An image state above a polarizable sheet

A sheet with screening length r₀ = 50 gives v = 0.25/z − 0.25∫₀^∞ e^(−t) dt/(z + 25t). In atomic units H = −½ d²/dz² + V on the continuum z > 0, with a hard wall at 0 and V = −v. Enclose E, the lowest level.

Bounds are rounded outwards (lower ones down, upper ones up), and coefficients so as to raise the parabola. Gaps and percentages come from the printed numbers.

Near 0, v ≈ 0.25/z − 0.01 ln(14.04/z), and far out v ≈ 6.25/z² − 312.5/z³. Since V ≥ −0.25/z, the Coulomb level with no nodes, n = 1, gives E ≥ −0.25²/(2·1²) = −1/32. V is concave in z², so it lies below the parabola −0.01906 + 0.00005337z² that touches at z = 12. Its frequency is ω = √0.00010674, so E ≤ −0.01906 + 1.5ω ≤ −0.00356.

The positive function ψ = z (z + 7.2)^(−0.4752) exp(−0.184z) has
  Hψ/ψ = V − 0.016928 + 0.25/z − 0.1534368/(z + 7.2) − 0.35050752/(z + 7.2)².
Interval arithmetic shows that this exceeds −0.017 everywhere, so by Barta's theorem E does too.
Some values, each from the unrounded v:
z | z·v | V | parabola | Hψ/ψ
0.2 | 0.241 | −1.21 | −0.0191 | −0.00113
0.7 | 0.228 | −0.326 | −0.0190 | −0.0108
2 | 0.206 | −0.103 | −0.0188 | −0.0158
3 | 0.194 | −0.0646 | −0.0186 | −0.0166
5 | 0.175 | −0.0351 | −0.0177 | −0.0169
7 | 0.161 | −0.0230 | −0.0164 | −0.0168
10 | 0.145 | −0.0145 | −0.0137 | −0.0166
20 | 0.112 | −0.00559 | 0.00229 | −0.0161
30 | 0.0922 | −0.00307 | 0.0290 | −0.0160

Temple's E ≥ ⟨H⟩ − variance/(ρ − ⟨H⟩) needs a floor ρ under all but one level. Counting nodes in a staircase below V gives ρ = −0.0017. The trial φ = z exp(−0.25z) has Hφ = z (−0.03125)exp(−0.25z) + (V + 0.25/z)φ, so ⟨H⟩ ≈ 0.03125 − 0.04731 = −0.01606, the first term being kinetic, with variance 2.06e-5. Subtracting 2.06e-5/0.0144 gives E ≥ −0.0175.

Lehmann's and Ritz's bounds from z (1 + (α − 0.25)z)exp(−αz), with a geometric sequence of α chosen afresh in each row. The moments (uncertified) are Ritz's, and the variance is that of the mixture with the highest Temple bound. Gaps are relative to the binding at the best upper bound.
functions | first α | ratio | ⟨z⟩ | ⟨v⟩ | variance | lower | upper | gap/binding | seconds, given the α
1 | 0.25 | – | 6.00 | 0.0473 | 2.1e-5 | −0.0175 | −0.0160 | 0.091 | 0.01
2 | 0.24 | 1.3 | 6.90 | 0.0407 | 7.9e-7 | −0.016556 | −0.016502 | 0.0033 | 0.01
3 | 0.17 | 1.5 | 6.97 | 0.0406 | 3.6e-7 | −0.016532 | −0.016508 | 0.0015 | 0.02
5 | 0.2 | 1.3 | 6.97 | 0.0406 | 6.2e-8 | −0.0165145 | −0.0165108 | 2.2e-4 | 0.02
8 | 0.2 | 1.3 | 6.97 | 0.0406 | 5.9e-9 | −0.01651109 | −0.01651083 | 1.6e-5 | 0.03
12 | 0.2 | 1.3 | 6.97 | 0.0406 | 4.1e-10 | −0.016510849 | −0.016510837 | 7.3e-7 | 0.04

So −0.016510849 ≤ E ≤ −0.016510837. Half of the variance comes from z < 2.2 with one function, and from z < 27 with 12. Relative to the binding energy, the earlier lower bounds fall short of the best upper one by 89% (Coulomb) and 3.0% (Barta). The state is bound by about 449 meV, 0.37 nm above the wall on average.

Varying r₀:
r₀ | parabola | lower | upper
17.5 | −0.00041 | −0.008057 | −0.008056
35 | −0.00223 | −0.013713 | −0.013711
50 | −0.00356 | −0.016511 | −0.016510
70 | −0.0049 | −0.018940 | −0.018939
140 | −0.00754 | −0.023100 | −0.023099